The saturation field of the spin-(½, 5/2, ½) Heisenberg three-leg triangular strip

Each cell n ∈ ℤ has spins aₙ, bₙ and cₙ of lengths ½, 5/2 and ½ (ħ = 1), and

H = H₀ − h Sᶻ_total, with H₀ = Σₙ [aₙ·aₙ₊₁ + bₙ·bₙ₊₁ + cₙ·cₙ₊₁ + aₙ·bₙ + bₙ·cₙ + bₙ·aₙ₊₁ + cₙ·bₙ₊₁].

Bracket h_sat, the least h at which the polarized state is a ground state.

Upper bounds are rounded up.

The polarized state has ⟨H₀⟩ = 2 × 1/4 + 25/4 + 4 × 5/4 = 11.75 per cell. A magnon (one spin lowered by a step) of momentum k costs an eigenvalue of h + T, where the Hermitian matrix T has

T_aa = −6 + cos k, T_bb = −7 + 5 cos k, T_cc = −6 + cos k, T_ab = 0.5√5 (1 + e^(−ik)), T_ac = 0, T_bc = 0.5√5 (1 + e^(−ik)).

With u = cos k, det(h + T) = (h + u − 6)(h² + 6uh − 13h + 5u² − 42u + 37). This is h(h − 5)(h − 7) at k = 0 and (h − 7)²(h − 12) at k = π. Over all k, the largest root in h occurs at k = π. Below it a magnon lowers the energy, so h_sat ≥ h₁ = 12, where det(h + T) = 5(u + 6)(u + 1)(u + 5).

For each spin let ν = s − Sᶻ and β = S⁺/√(2s). Then, summing the quadratic form over sites, H = const + β†(h + T)β + V, with

V = Σₙ [ν(aₙ)ν(aₙ₊₁) + ν(bₙ)ν(bₙ₊₁) + ν(cₙ)ν(cₙ₊₁) + ν(aₙ)ν(bₙ) + ν(bₙ)ν(cₙ) + ν(bₙ)ν(aₙ₊₁) + ν(cₙ)ν(bₙ₊₁) + (h − 7) ν(bₙ)(ν(bₙ) − 1)/5].

Every part is nonnegative at h₁, so h_sat = h₁ exactly.

For comparison, H is the sum of the translates of

K = a₁·a₂ + b₁·b₂ + c₁·c₂ + (1/2) (a₁·b₁ + a₂·b₂ + b₁·c₁ + b₂·c₂) + b₁·a₂ + c₁·b₂ − h[(1/2) (aᶻ₁ + aᶻ₂ + bᶻ₁ + bᶻ₂ + cᶻ₁ + cᶻ₂)],

whose polarized state lies below all its states with 1, 2, 3 and 4 magnons beyond h ≈ 12.4004, 11.407, 10.417 and 9.435 respectively (no larger number needs more than the highest of these), so h_sat ≤ 12.401. Adding to K the best terms that cancel between translates gives 12.00001.

With coupling g on cₙ·bₙ₊₁, the cluster c₁…a₄ confirms each h₁ as h_sat to 0.00001:

g | h₁ | reached at
−1 | (13 + √101)/2 ≈ 11.5249 | k = π
0.25 | (67 + √721)/8 ≈ 11.7314 | k = π
0.5 | (35 + √149)/4 ≈ 11.8016 | k = π
1.5 | (41 + √69)/4 ≈ 12.3267 | k = π
2 | (22 + √14)/2 ≈ 12.8708 | k = π
3 | (25 + √21)/2 ≈ 14.7913 | k = π